Periodic minorants for the fluxonium potential 0.5φ² + 6 cos φ + 3 cos 2φ

A Josephson junction shunted by an inductor, at half a flux quantum, has H = 4n² + V in units of its charging energy, with V = 0.5φ² + 6 cos φ + 3 cos 2φ. Here n = −i d/dφ, and φ runs over the whole line. Bound the two lowest levels, E₀ and E₁.

Bounds, including those on π² and E₁ − E₀, are rounded outwards (lower ones down, upper ones up). Gaps come from the printed numbers.

Replacing the cosines by −9 leaves an oscillator of frequency √8, so E₀ ≥ −7.59 and E₁ ≥ −4.76. To do better, take a whole number M, put z = cos(φ/M), and keep the first J of the positive terms in φ² = M²[2(1 − z) + (1/3)(1 − z)² + (4/45)(1 − z)³ + …], for |φ| ≤ πM. Neumann cuts at ±πM only lower the levels, so in each parity the lesser of the inner level and the least V outside is a lower bound. With M = 2, V > 10.6 outside, as π² > 9.8, and J = 1 gives V ≥ 24z⁴ − 12z² − 4z + 1 inside. The inner problem's lowest even and odd states ψ have the sign of a factor G, so μₜ = ∫zᵗGψ dφ are moments of a positive measure (Handy and Bessis). Write (H − E)Gh(z) = GR, with primes for d/dz. Then ∫GRψ dφ = 0 is their recursion.
For E₀, with G = 1 and μ₀ = 1:
  R = (z² − 1)h″ + zh′ + (24z⁴ − 12z² − 4z + 1 − E)h
  24μₜ₊₄ − 12μₜ₊₂ − 4μₜ₊₁ + [(t² + 1) − E]μₜ − t(t − 1)μₜ₋₂ = 0
  μ₄ = (−1 + E + 4μ₁ + 12μ₂)/24
  μ₅ = (−2μ₁ + Eμ₁ + 4μ₂ + 12μ₃)/24
  μ₆ = (3 + E + 4μ₁ + 2μ₂ + 2Eμ₂ + 8μ₃)/48
At E = 0.78,
  h = z⁸ + 6z⁷ + 6z⁶ − 10.8z⁵ − 17.4z⁴ − 5.2z³ + 1.26z² + 12.2z + 11.85
  h′ = 8z⁷ + 42z⁶ + 36z⁵ − 54z⁴ − 69.6z³ − 15.6z² + 2.52z + 12.2
  h″ = 56z⁶ + 252z⁵ + 180z⁴ − 216z³ − 208.8z² − 31.2z + 2.52
  R = 24z¹² + 144z¹¹ + 132z¹⁰ − 335.2z⁹ − 449.38z⁸ + 276.12z⁷ + 443.56z⁶ − 99.576z⁵ − 172.148z⁴ + 16.616z³ + 23.1172z² − 1.316z + 0.087
R is positive for −1 < z < 1, with minimum 0.022 at z ≈ 0.590. As h > 0 too, the local energy E + R/h exceeds E, and E₀ > 0.78 (Barta).
For E₁, with G = sin(φ/4) and μ₀ = 1:
  R = (z² − 1)h″ + (2z + 1)h′ + (24z⁴ − 12z² − 4z + 1.25 − E)h
  24μₜ₊₄ − 12μₜ₊₂ − 4μₜ₊₁ + [0.25(4t² + 4t + 5) − E]μₜ + tμₜ₋₁ − t(t − 1)μₜ₋₂ = 0
  μ₄ = (−5 + 4E + 16μ₁ + 48μ₂)/96
  μ₅ = (−4 − 13μ₁ + 4Eμ₁ + 16μ₂ + 48μ₃)/96
  μ₆ = (11 + 4E − 10μ₂ + 8Eμ₂ + 32μ₃)/192
At E = 1,
  h = z⁸ + z⁷ − 1.2z⁶ − 3.4z⁵ − 2.6z⁴ + 0.45z³ + 2.15z² + 3.73z + 2.61
  h′ = 8z⁷ + 7z⁶ − 7.2z⁵ − 17z⁴ − 10.4z³ + 1.35z² + 4.3z + 3.73
  h″ = 56z⁶ + 42z⁵ − 36z⁴ − 68z³ − 31.2z² + 2.7z + 4.3
  R = 24z¹² + 24z¹¹ − 40.8z¹⁰ − 97.6z⁹ + 20.25z⁸ + 120.65z⁷ − 3.3z⁶ − 57.53z⁵ + 1.39z⁴ + 9.7525z³ − 0.2525z² − 0.4475z + 0.0825
R is positive for −1 < z < 1, with minimum 0.0083 at z ≈ 0.609. Also h > 0, so E₁ > 1.

The table has the best bounds found for other M and J too, each with an exactly checked h. Diagonalization guides the choice of M, E and the highest moment, and the times leave out the lower orders run first. The gap is from E₀'s lower bound to its best upper bound, which is given below, relative to E₁ − E₀ ≈ 0.291.

M | J | highest moment in either parity | E₀ ≥ | E₁ ≥ | gap | seconds
2 | 1 | 16 | 0.83 | 1.04 | 1.5 | 0.3
2 | 2 | 16 | 1.15 | 1.42 | 0.44 | 0.3
3 | 1 | 24 | 1.08 | 1.34 | 0.68 | 0.5
3 | 3 | 32 | 1.2730 | 1.5626 | 0.018 | 1
4 | 4 | 40 | 1.27800 | 1.56875 | 5.5×10⁻⁴ | 2
5 | 8 | 56 | 1.278159571 | 1.56895025 | 1.3×10⁻⁷ | 7

For M = 3 and J = 3 the potential is 96z⁶ − 144z⁴ + 23.6z³ + 56.7z² − 31.2z + 7.9. Moments up to z⁸, z¹², z¹⁶, z²⁰, z²⁴ and z³² give E₀ ≥ −2.2, 0.48, 1.220, 1.261, 1.2724 and 1.2730.

From above, a Gaussian of variance v, and φ times it, have the energies
  1/v + 0.5v + 6 exp(−0.5v) + 3 exp(−2v)
  3/v + 1.5v + 6(1 − v) exp(−0.5v) + 3(1 − 4v) exp(−2v)

oscillator states of each parity | v | E₀ ≤ | E₁ ≤
1 | 3 | 3.18 | 2.75
4 | 1.4 | 1.296 | 1.609
12 | 0.7 | 1.27815968 | 1.56895085
45 | 0.6 | 1.278159609 | 1.56895080

So the best bounds put the transition energy E₁ − E₀ in [0.290790641, 0.290791229].